Anticommuting sets for the transverse-field Ising model on an infinite decorated chain of four sites per cell

Each site has a spin ½ with Pauli matrices X, Y, Z, and a string is a product of these. H is the sum of h over all shifts of the site numbers by multiples of 4. Enclose the ground-state energy per cell, e₀, for
  (a) h = 2Z₁Z₂ + 2Z₁Z₅ + 2Z₂Z₃ + 2Z₂Z₄ + 2Z₂Z₅ + 2Z₄Z₆ − 3X₁ − 3X₂ − 3X₃ − 3X₄
  (b) h = −Z₁Z₂ − Z₁Z₅ + Z₂Z₃ + Z₂Z₄ − Z₂Z₅ − Z₄Z₆ − 2X₁ − X₂ − X₃ − X₄
  (c) h = 2Z₁Z₂ + 2Z₁Z₅ + 4Z₂Z₃ + 2Z₂Z₄ + Z₂Z₅ + Z₄Z₆ − 2X₁ − 4X₂ − 4X₃ − 5X₄

Bounds are rounded outwards (lower ones down, upper ones up). Percentages come from the rounded numbers as printed.

(a) Giving each term its own lowest eigenvalue, e₀ ≥ −24. After averaging the state over shifts, a string and its shifts have the same mean. These terms anticommute:
  Z₁Z₂ with X₁, X₂
  Z₁Z₅ with X₁, X₅
  Z₂Z₃ with X₂, X₃
  Z₂Z₄ with X₂, X₄
  Z₂Z₅ with X₂, X₅
  Z₄Z₆ with X₄, X₆
A sum Σ aP of mutually anticommuting strings squares to Σ a², so it is at least −√(Σ a²). Splitting the terms into such groups,
  −3X₁ + 2Z₁Z₂ ≥ −√(9 + 4) = −√13
  −3X₂ + 2Z₂Z₄ ≥ −√(9 + 4) = −√13
  −3X₃ + 2Z₂Z₃ ≥ −√(9 + 4) = −√13
  −3X₄ + 2Z₄Z₆ ≥ −√(9 + 4) = −√13
  2Z₁Z₅ + 2Z₂Z₅ ≥ −4 (term by term)
and e₀ ≥ −4 − 4√13 ≥ −18.4223.

Putting a = ⟨P⟩ gives Σ⟨P⟩² ≤ 1 on any such set. These inequalities can be added with weights, even where the sets overlap. The weighted sets
  2 × {Z₁Z₂, X₁}
  1 × {Z₁Z₂, X₂}
  4 × {Z₂Z₃, X₃}
  1 × {Z₂Z₄, X₂}
  2 × {Z₂Z₄, X₄}
  3 × {Z₁Z₅, X₁}
  3 × {Z₂Z₅, X₂}
  3 × {Z₄Z₆, X₄}
add up to 3⟨Z₁Z₂⟩² + 3⟨Z₁Z₅⟩² + 4⟨Z₂Z₃⟩² + 3⟨Z₂Z₄⟩² + 3⟨Z₂Z₅⟩² + 3⟨Z₄Z₆⟩² + 5⟨X₁⟩² + 5⟨X₂⟩² + 4⟨X₃⟩² + 5⟨X₄⟩² ≤ 19. By Cauchy–Schwarz, with each squared coupling divided by its coefficient in that sum,
  ⟨h⟩² ≤ 19·(4/3 + 4/3 + 4/4 + 4/3 + 4/3 + 4/3 + 9/5 + 9/5 + 9/4 + 9/5) = 17461/60,
so e₀ ≥ −17.0593.

For an upper bound, take these blocks side by side (unnormalized, with Z = 1 on ↑), repeated every four sites:
  2|↑↑↑⟩ + 3|↑↑↓⟩ + 3|↑↓↑⟩ + 5|↑↓↓⟩ + |↓↑↑⟩ + |↓↑↓⟩ + |↓↓↑⟩ + |↓↓↓⟩ on sites 2, 3 and 5, with ⟨X₂⟩ = 26/51, ⟨Z₂⟩ = 43/51, ⟨X₃⟩ = ⟨X₅⟩ = 46/51, ⟨Z₅⟩ = ⟨Z₂Z₃⟩ = ⟨Z₂Z₅⟩ = −7/17
  |↑⟩ + 3|↓⟩ on site 4, with ⟨X₄⟩ = 3/5, ⟨Z₄⟩ = −4/5
A term's mean is the product of its parts' means in the blocks. This gives ⟨h⟩ = 2·(−7/17)·(43/51) + 2·(−7/17)·(−7/17) + 2·(−7/17) + 2·(43/51)·(−4/5) + 2·(−7/17) + 2·(−4/5)·(43/51) − 3·(46/51) − 3·(26/51) − 3·(46/51) − 3·(3/5) ≤ −13.4415.

Hence −17.0593 ≤ e₀ ≤ −13.4415, a gap of 27% of the trial energy's depth below the spectrum's mean (at 0). A ring of 12 sites gives −13.936 (uncertified).

(b) Term by term, e₀ ≥ −11. Grouping the terms,
  −2X₁ − Z₁Z₂ ≥ −√(4 + 1) = −√5
  −X₂ + Z₂Z₄ ≥ −√(1 + 1) = −√2
  −X₃ + Z₂Z₃ ≥ −√(1 + 1) = −√2
  −X₄ − Z₄Z₆ ≥ −√(1 + 1) = −√2
  −Z₁Z₅ − Z₂Z₅ ≥ −2 (term by term)
and e₀ ≥ −2 − 3√2 − √5 ≥ −8.4788.

The weighted sets
  4 × {Z₁Z₂, X₁}
  4 × {Z₂Z₃, X₃}
  3 × {Z₂Z₄, X₂}
  1 × {Z₂Z₄, X₄}
  4 × {Z₁Z₅, X₁}
  2 × {Z₂Z₅, X₂}
  2 × {Z₂Z₅, X₅}
  4 × {Z₄Z₆, X₄}
add up to 4⟨Z₁Z₂⟩² + 4⟨Z₁Z₅⟩² + 4⟨Z₂Z₃⟩² + 4⟨Z₂Z₄⟩² + 4⟨Z₂Z₅⟩² + 4⟨Z₄Z₆⟩² + 10⟨X₁⟩² + 5⟨X₂⟩² + 4⟨X₃⟩² + 5⟨X₄⟩² ≤ 24. By Cauchy–Schwarz,
  ⟨h⟩² ≤ 24·(1/4 + 1/4 + 1/4 + 1/4 + 1/4 + 1/4 + 4/10 + 1/5 + 1/4 + 1/5) = 306/5,
so e₀ ≥ −7.8231.

For an upper bound, take these blocks side by side, repeated every four sites:
  |↑⟩ + 4|↓⟩ on site 1, with ⟨X₁⟩ = 8/17, ⟨Z₁⟩ = −15/17
  2|↑⟩ + |↓⟩ on site 3, with ⟨X₃⟩ = 4/5, ⟨Z₃⟩ = 3/5
  2|↑↑⟩ + 6|↑↓⟩ + |↓↑⟩ + 6|↓↓⟩ on sites 4 and 6, with ⟨X₄⟩ = 76/77, ⟨Z₄⟩ = ⟨Z₄Z₆⟩ = 3/77, ⟨X₆⟩ = 36/77, ⟨Z₆⟩ = −67/77
This gives ⟨h⟩ = −(−15/17)·(−67/77) − (−15/17)·(−15/17) + (−67/77)·(3/5) + (−67/77)·(3/77) − (−67/77)·(−15/17) − 3/77 − 2·(8/17) − 36/77 − 4/5 − 76/77 ≤ −6.1047.

Hence −7.8231 ≤ e₀ ≤ −6.1047, a gap of 28% of the trial energy's depth below the spectrum's mean (at 0). A ring of 12 sites gives −6.325.

(c) Term by term, e₀ ≥ −27. Grouping the terms,
  −2X₁ + 2Z₁Z₅ ≥ −√(4 + 4) = −2√2
  −4X₂ + 2Z₁Z₂ ≥ −√(16 + 4) = −2√5
  −4X₃ + 4Z₂Z₃ ≥ −√(16 + 16) = −4√2
  −5X₄ + 2Z₂Z₄ ≥ −√(25 + 4) = −√29
  Z₂Z₅ + Z₄Z₆ ≥ −2 (term by term)
and e₀ ≥ −2 − 6√2 − 2√5 − √29 ≥ −20.3426.

The weighted sets
  4 × {Z₁Z₂, X₂}
  1 × {Z₂Z₃, X₂}
  7 × {Z₂Z₃, X₃}
  5 × {Z₂Z₄, X₄}
  4 × {Z₁Z₅, X₁}
  2 × {Z₂Z₅, X₂}
  3 × {Z₄Z₆, X₄}
add up to 4⟨Z₁Z₂⟩² + 4⟨Z₁Z₅⟩² + 8⟨Z₂Z₃⟩² + 5⟨Z₂Z₄⟩² + 2⟨Z₂Z₅⟩² + 3⟨Z₄Z₆⟩² + 4⟨X₁⟩² + 7⟨X₂⟩² + 7⟨X₃⟩² + 8⟨X₄⟩² ≤ 26. By Cauchy–Schwarz,
  ⟨h⟩² ≤ 26·(4/4 + 4/4 + 16/8 + 4/5 + 1/2 + 1/3 + 4/4 + 16/7 + 16/7 + 25/8) = 156481/420,
so e₀ ≥ −19.3022.

For an upper bound, start from the state with X₁ = X₂ = X₃ = X₄ = 1, repeated every four sites. With c = cos θ and s = sin θ, U = exp(iθG/2) has U†PU = cP + i·sPG if P anticommutes with G. Apply U, with all its repeats, in turn for
  G = Z₂Y₃, c₁ = 15/17, s₁ = −8/17
  G = Y₁Z₂, c₂ = 12/13, s₂ = −5/13
  G = Z₂Y₄, c₃ = 24/25, s₃ = −7/25
Only products of the fixed strings have nonzero means in the starting state, so ⟨Z₁Z₂⟩ = s₂ = −5/13, ⟨Z₁Z₅⟩ = ⟨Z₂Z₅⟩ = ⟨Z₄Z₆⟩ = 0, ⟨Z₂Z₃⟩ = s₁ = −8/17, ⟨Z₂Z₄⟩ = s₃ = −7/25, ⟨X₁⟩ = c₂ = 12/13, ⟨X₂⟩ = c₁c₂c₃ = 864/1105, ⟨X₃⟩ = c₁ = 15/17, ⟨X₄⟩ = c₃ = 24/25. This gives ⟨h⟩ = 2·(−5/13) + 4·(−8/17) + 2·(−7/25) − 2·(12/13) − 4·(864/1105) − 4·(15/17) − 5·(24/25) ≤ −16.5147.

Hence −19.3022 ≤ e₀ ≤ −16.5147, a gap of 17% of the trial energy's depth below the spectrum's mean (at 0). A ring of 12 sites gives −16.930.